Where Temple's bound loses for ¹Σ⁺, ³Σ⁺ and ³Π in BeHe₂⁶⁺ (line with spacings R and 2R, R = 1 bohr)

Two electrons move in the continuum around fixed nuclei: He(1), Be and He(2) lie on a line in that order, with spacings R and 2R, where R = 1. In atomic units Ĥ = h₁ + h₂ + 1/r₁₂, with h = −∇²/2 − 2/r_He(1) − 4/r_Be − 2/r_He(2). Energies omit the nuclear repulsion, 8/1 + 8/2 + 4/3 ≈ 13.333. The point group is C∞v, of whose rotations about the z axis only multiples of 45° are used to sort the states. In each of the sectors ¹Σ⁺ (totally symmetric), ³Σ⁺ and ³Π (transforming like x), the levels are E₀ ≤ E₁ ≤ …, with each multiplet counted once. How is a trial function's residual spread over kinetic energy, and what does weighting it gain?

Bounds are rounded outwards (lower ones and ρ down, upper ones up), and gaps and percentages come from the printed numbers. Gaps, w and w·m are rounded up, and shares of ‖r‖² down.

Certified lower bounds on the levels of h include −11.041 (1σ), −6.124 (2σ), −4.907 (3σ), −4.476 (1π), −3.896 (4σ), −2.997 (2π) and −2.491 (3π). Their sums bound the levels of Ĥ, as the repulsion is positive. Bazley's projection, 1/r₁₂ ≥ (Q r₁₂ Q)⁻¹ with Q spanned by the pairs of 39 orbitals, restores part of it:

sector | some low configurations without repulsion | Bazley's E₀ ≥ | Bazley's E₁ ≥
¹Σ⁺ | (1σ)² −22.082, 1σ 2σ −17.165, 1σ 3σ −15.948 | −19.956 | −16.002
³Σ⁺ | 1σ 2σ −17.165, 1σ 3σ −15.948, 1σ 4σ −14.937 | −16.189 | −15.344
³Π | 1σ 1π −15.517, 1σ 2π −14.038, 1σ 3π −13.532 | −14.558 | −13.440

For a normalized ψ of K symmetrized correlated Gaussians, λ = ⟨Ĥ⟩ is an upper bound and r = (Ĥ − λ)ψ is the residual. If λ < ρ ≤ E₁, then (Ĥ − E₀)(Ĥ − ρ) ≥ 0, which gives Temple's E₀ ≥ λ − ‖r‖²/(ρ − λ). Even with half its kinetic energy, h is certified to stay above −22. So with T the electrons' kinetic energy and any s > 0, Ĥ + c ≥ (T + s)/2 for c = 44 + s/2. Dividing the product by Ĥ + c discounts the residual's short wavelengths, and gives the weighted bound E₀ ≥ λ − μ(ρ + c)/(ρ − λ) for a certified μ ≥ 2⟨r|(T + s)⁻¹|r⟩. Both norms are rounded up far enough to cover the rounding of λ.

Both norms come from m(t) = ⟨r|exp(−tT)|r⟩, in which kinetic energies above about 1/t are damped: ‖r‖² = m(0), and μ must be at least 2∫exp(−st)m(t)dt over t > 0. That integrand is convex, so trapezoids overestimate it, and any μ ≥ Σ w·m will do. The weight w is exp(−st) times the lengths of the intervals beside t, with 2/s for the unbounded one. Each sector's first table has m for several bases, and that sum for the largest, all rounded up. Its second compares some smaller bases' gaps with their error, estimated by the height δ of their λ above the best one.

¹Σ⁺ has ρ = −16.002, s = 10 and c = 49:

t | m, K = 16 | m, K = 64 | m, K = 256 | w | w·m
0 | 25.1 | 4.38 | 0.974 | 2.00×10⁻⁷ | 1.95×10⁻⁷
2×10⁻⁷ | not computed | not computed | 0.0537 | 1.00×10⁻⁶ | 5.37×10⁻⁸
1×10⁻⁶ | not computed | not computed | 0.00788 | 4.80×10⁻⁶ | 3.79×10⁻⁸
5×10⁻⁶ | not computed | 0.340 | 0.00206 | 1.90×10⁻⁵ | 3.92×10⁻⁸
2×10⁻⁵ | 9.32 | 0.132 | 0.000795 | 9.50×10⁻⁵ | 7.56×10⁻⁸
0.0001 | 3.13 | 0.0383 | 0.000304 | 0.000480 | 1.46×10⁻⁷
0.0005 | 1.04 | 0.0111 | 0.000103 | 0.00190 | 1.96×10⁻⁷
0.002 | 0.339 | 0.00325 | 3.39×10⁻⁵ | 0.00932 | 3.16×10⁻⁷
0.01 | 0.0693 | 0.000777 | 6.41×10⁻⁶ | 0.0435 | 2.79×10⁻⁷
0.05 | 0.0111 | 0.000118 | 6.27×10⁻⁷ | 0.116 | 7.28×10⁻⁸
0.2 | 0.00135 | 1.55×10⁻⁵ | 5.80×10⁻⁸ | 0.0474 | 2.75×10⁻⁹

The sum is at most 1.42×10⁻⁶. With μ = 1.42×10⁻⁶ and λ = −19.7500787 the gap is 1.42×10⁻⁶·32.998/3.7480787 ≤ 0.0000126, against Temple's 0.974/3.7480787 ≤ 0.260. So E₀ ∈ [−19.7500913, −19.7500787].

K | λ | δ | ‖r‖² | μ | Temple gap/δ | weighted gap/δ
1 | −18.296 | 1.45 | 134 | 2.52 | 40 | 25
2 | −19.360 | 0.390 | 119 | 0.745 | 91 | 19
4 | −19.609 | 0.141 | 82.8 | 0.238 | 163 | 15
8 | −19.718 | 0.0321 | 42.5 | 0.0624 | 356 | 17

³Σ⁺ has ρ = −15.344, s = 10 and c = 49:

t | m, K = 16 | m, K = 64 | m, K = 256 | w | w·m
0 | 24.8 | 5.00 | 1.03 | 1.00×10⁻⁶ | 1.03×10⁻⁶
1×10⁻⁶ | not computed | not computed | 0.0613 | 5.00×10⁻⁶ | 3.07×10⁻⁷
5×10⁻⁶ | not computed | not computed | 0.0171 | 1.90×10⁻⁵ | 3.25×10⁻⁷
2×10⁻⁵ | not computed | 0.540 | 0.00657 | 9.50×10⁻⁵ | 6.25×10⁻⁷
0.0001 | 6.24 | 0.175 | 0.00230 | 0.000480 | 1.11×10⁻⁶
0.0005 | 2.02 | 0.0534 | 0.000805 | 0.00190 | 1.53×10⁻⁶
0.002 | 0.724 | 0.0178 | 0.000258 | 0.00932 | 2.41×10⁻⁶
0.01 | 0.196 | 0.00395 | 5.54×10⁻⁵ | 0.0435 | 2.41×10⁻⁶
0.05 | 0.0342 | 0.000633 | 7.44×10⁻⁶ | 0.116 | 8.64×10⁻⁷
0.2 | 0.00542 | 8.10×10⁻⁵ | 8.39×10⁻⁷ | 0.0474 | 3.98×10⁻⁸

The sum is at most 1.07×10⁻⁵. With μ = 1.07×10⁻⁵ and λ = −16.156740 the gap is 1.07×10⁻⁵·33.656/0.812740 ≤ 0.000444, against Temple's 1.03/0.812740 ≤ 1.27. So E₀ ∈ [−16.157184, −16.156740].

K | λ | δ | ‖r‖² | μ | Temple gap/δ | weighted gap/δ
2 | −15.582 | 0.575 | 84.9 | 0.824 | 620 | 203
4 | −15.942 | 0.215 | 60.8 | 0.277 | 473 | 73
8 | −16.075 | 0.0817 | 44.8 | 0.126 | 750 | 71
16 | −16.140 | 0.0167 | 24.8 | 0.0289 | 1866 | 73

³Π has ρ = −13.44, s = 10 and c = 49 (its Gaussians also reach ³Φ, which Bazley's bound puts above −12.701):

t | m, K = 16 | m, K = 64 | m, K = 256 | w | w·m
0 | 16.7 | 3.60 | 1.13 | 1.00×10⁻⁶ | 1.13×10⁻⁶
1×10⁻⁶ | not computed | not computed | 0.0625 | 5.00×10⁻⁶ | 3.13×10⁻⁷
5×10⁻⁶ | not computed | 0.504 | 0.0206 | 1.90×10⁻⁵ | 3.92×10⁻⁷
2×10⁻⁵ | not computed | 0.211 | 0.00855 | 9.50×10⁻⁵ | 8.13×10⁻⁷
0.0001 | 2.41 | 0.0769 | 0.00320 | 0.000480 | 1.54×10⁻⁶
0.0005 | 0.787 | 0.0250 | 0.00124 | 0.00190 | 2.36×10⁻⁶
0.002 | 0.402 | 0.00914 | 0.000523 | 0.00932 | 4.88×10⁻⁶
0.01 | 0.132 | 0.00288 | 0.000158 | 0.0435 | 6.88×10⁻⁶
0.05 | 0.0218 | 0.000520 | 2.87×10⁻⁵ | 0.116 | 3.33×10⁻⁶
0.2 | 0.00262 | 7.69×10⁻⁵ | 3.13×10⁻⁶ | 0.0474 | 1.49×10⁻⁷

The sum is at most 2.18×10⁻⁵. With μ = 2.18×10⁻⁵ and λ = −14.533751 the gap is 2.18×10⁻⁵·35.56/1.093751 ≤ 0.000709, against Temple's 1.13/1.093751 ≤ 1.04. So E₀ ∈ [−14.534460, −14.533751].

K | λ | δ | ‖r‖² | μ | Temple gap/δ | weighted gap/δ
2 | −14.175 | 0.359 | 70.8 | 0.547 | 268 | 74
4 | −14.417 | 0.117 | 50.8 | 0.178 | 444 | 55
8 | −14.498 | 0.0358 | 31.5 | 0.0550 | 832 | 52

At most 2.72 m(t) of ‖r‖² can lie at kinetic energies T < 1/t, so the rest lies higher. That share is shown for the largest basis, using a lower bound on its ‖r‖². The table also gives the factors by which the error and the two norms fall as K grows, and the enclosure's width relative to the ionization energy (the ion's ground energy, from a separate trial function, less this level's upper bound: −11.032 + 19.750 = 8.718 for ¹Σ⁺, −11.032 + 16.156 = 5.124 for ³Σ⁺, −11.032 + 14.533 = 3.501 for ³Π).

sector | share of ‖r‖² | K | δ falls by | μ by | ‖r‖² by | width | seconds for the largest basis
¹Σ⁺ | 1 − 2.72·0.0537/0.970 ≥ 84% at T > 5000000 | 2 → 8 | 12 | 12 | 2.8 | 0.00014% | 39
³Σ⁺ | 1 − 2.72·0.0613/1.02 ≥ 83% at T > 1000000 | 4 → 16 | 13 | 9.6 | 2.5 | 0.0087% | 39
³Π | 1 − 2.72·0.0625/1.11 ≥ 84% at T > 1000000 | 2 → 8 | 10 | 9.9 | 2.2 | 0.020% | 73